Bounds on the magnetization of the periodic Anderson model on the chain at n = 2

Spin-½ electrons move on an infinite one-dimensional lattice. Each site i also has a second orbital, labelled i′. The bonds are j–(j+1). Each site has two bonds.

  H = −Σ_bonds t T_ij + Σ_sites [U₂ d_i′ − v T_ii′],

with T_ij = Σ_σ (c†_iσ c_jσ + h.c.), n_i = n_i↑ + n_i↓ and d_i = n_i↑ n_i↓. Here t = 1, U₂ = 4 and v = 0.75. There are n = 2 electrons per site. Let m be twice the total Sᶻ per site, and e(m) the lowest energy per site at that m. How large can m be in a ground state, with and without a field term −b m?

Bounds are rounded outwards (lower ones down, upper ones up), the lines' intercepts down and trial values Φ up. Percentages come from the printed numbers, and the percentage of saturation is rounded up.

Lower bounds come from Anderson's argument. In a symmetry-averaged state equivalent terms have equal means, so one cell of H − μ Σ (n_i + n_i′) − 2bSᶻ has the same mean as any cluster operator h with the same total coefficient for each type of term. That mean is at least the lowest level of h over all particle numbers. The coefficients are optimized on the sites 0 1, and then on 0 1 2, there with T_ij and S_i·S_j allowed on further pairs (S_i the spin at i), in 0.8 s a point. Upper bounds are from matrix-product states of bond dimension up to 56. The gap between the two is given relative to the energy 0.519 that the lowest trial state gains over uncorrelated sites, filled at random so as to minimize just the on-site terms. These have energy −1.175.

At m = 1/2, with sites numbered from 1 as listed, the coefficients on two sites, at μ = 1.438 and b = 0.051, round to
  h = −0.75(T_11′ + T_22′)/2 − T_12 + 4(d_1′ + d_2′)/2 − 1.438(n_1 + n_2)/2 − 1.438(n_1′ + n_2′)/2 − 0.102(Sᶻ_1 + Sᶻ_2)/2 − 0.102(Sᶻ_1′ + Sᶻ_2′)/2.
With 0, 1, 2, … electrons the lowest levels are about 0.00, −1.87, −3.68, −4.52, −5.101, −5.00, −4.54, −3.18, −1.75. The proved minimum gives e ≥ −5.1014 + 1.438 × 2 + 0.051 × 0.5 ≥ −2.200.

At m = 3/2, the coefficients on two sites, at μ = 0.077 and b = 2.174, round to
  h = −0.75(T_11′ + T_22′)/2 − T_12 + 4(d_1′ + d_2′)/2 − 0.077(n_1 + n_2)/2 − 0.077(n_1′ + n_2′)/2 − 4.348(Sᶻ_1 + Sᶻ_2)/2 − 4.348(Sᶻ_1′ + Sᶻ_2′)/2.
The levels are about 0.00, −2.25, −3.50, −4.502, −4.502, −4.500, −2.58, 0.52, 3.69. The proved minimum gives e ≥ −4.5021 + 0.077 × 2 + 2.174 × 1.5 ≥ −1.088.

The table's other lower bounds, including all those on 3 sites, come from separate certificates that are not shown. Unless stated otherwise, what follows uses the better lower bound in each row. Full polarization is m = 2. Each certificate holds at every m, as a line of slope b below e(m).
m | lower bound, 2 sites | lower bound, 3 sites | upper bound | gap | the better bound's line
0 | −2.226 | −1.789 | −1.694 | 18% | −1.789
1/2 | −2.200 | −1.783 | −1.641 | 27% | −1.806 + 0.045m
2/3 | −2.192 | −1.772 | −1.617 | 30% | −1.898 + 0.188m
1 | −2.175 | −1.663 | −1.525 | 27% | −2.136 + 0.473m
4/3 | −1.450 | −1.449 | −1.235 | 41% | −2.744 + 0.971m
3/2 | −1.088 | −1.087 | −0.992 | 18% | −4.347 + 2.173m
The fully polarized state is a single product state, with e(2) = 0 exactly.

Without a field, no line may lie above a trial energy at the ground state's m. Here the state with m = 0 reaches −1.694, so m ≤ (−1.694 + 2.136)/0.473 ≤ 0.94. That is 47% of saturation at most. By convexity and spin reversal e(0) is the minimum, so full polarization costs at least 0.000 + 1.694 = 1.694 and at most 0.000 + 1.789 = 1.789 per site. To beat the state with m = 3/2, saturation needs b ≥ (0.000 + 0.992)/0.5 ≥ 1.984.

In a field, m minimizes e − bm. A line a + sm and a trial value Φ of e − bm then require a + (s − b)m ≤ Φ.
  At b = 0.4 the state with m = 1 reaches −1.925, so m ≥ (−1.925 + 1.789)/(0 − 0.4) ≥ 0.34 and m ≤ (−1.925 + 4.347)/(2.173 − 0.4) ≤ 1.37.
  At b = 0.9 the state with m = 4/3 reaches −2.435, so m ≥ (−2.435 + 1.898)/(0.188 − 0.9) ≥ 0.75 and m ≤ (−2.435 + 4.347)/(2.173 − 0.9) ≤ 1.51.
  At b = 1.3 the state with m = 4/3 reaches −2.968, so m ≥ (−2.968 + 2.136)/(0.473 − 1.3) ≥ 1.00 and m ≤ (−2.968 + 4.347)/(2.173 − 1.3) ≤ 1.58.
  At b = 1.7 the state with m = 3/2 reaches −3.542, so m ≥ (−3.542 + 2.136)/(0.473 − 1.7) ≥ 1.14 and m ≤ (−3.542 + 4.347)/(2.173 − 1.7) ≤ 1.71.

Convexity also brackets the field that holds a given m between chords (lower limits under 0.01 are left out):
  m = 1/2: b ≤ (−1.525 + 1.783)/0.5 ≤ 0.52
  m = 2/3: b ≤ (−1.525 + 1.772)/(1/3) ≤ 0.75
  m = 1: b ≥ (−1.663 + 1.694) ≥ 0.03 and b ≤ (−1.235 + 1.663)/(1/3) ≤ 1.29
  m = 4/3: b ≥ (−1.449 + 1.617)/(2/3) ≥ 0.25 and b ≤ (0.000 + 1.449)/(2/3) ≤ 2.18
  m = 3/2: b ≥ (−1.087 + 1.235)/(1/6) ≥ 0.88 and b ≤ (0.000 + 1.087)/0.5 ≤ 2.18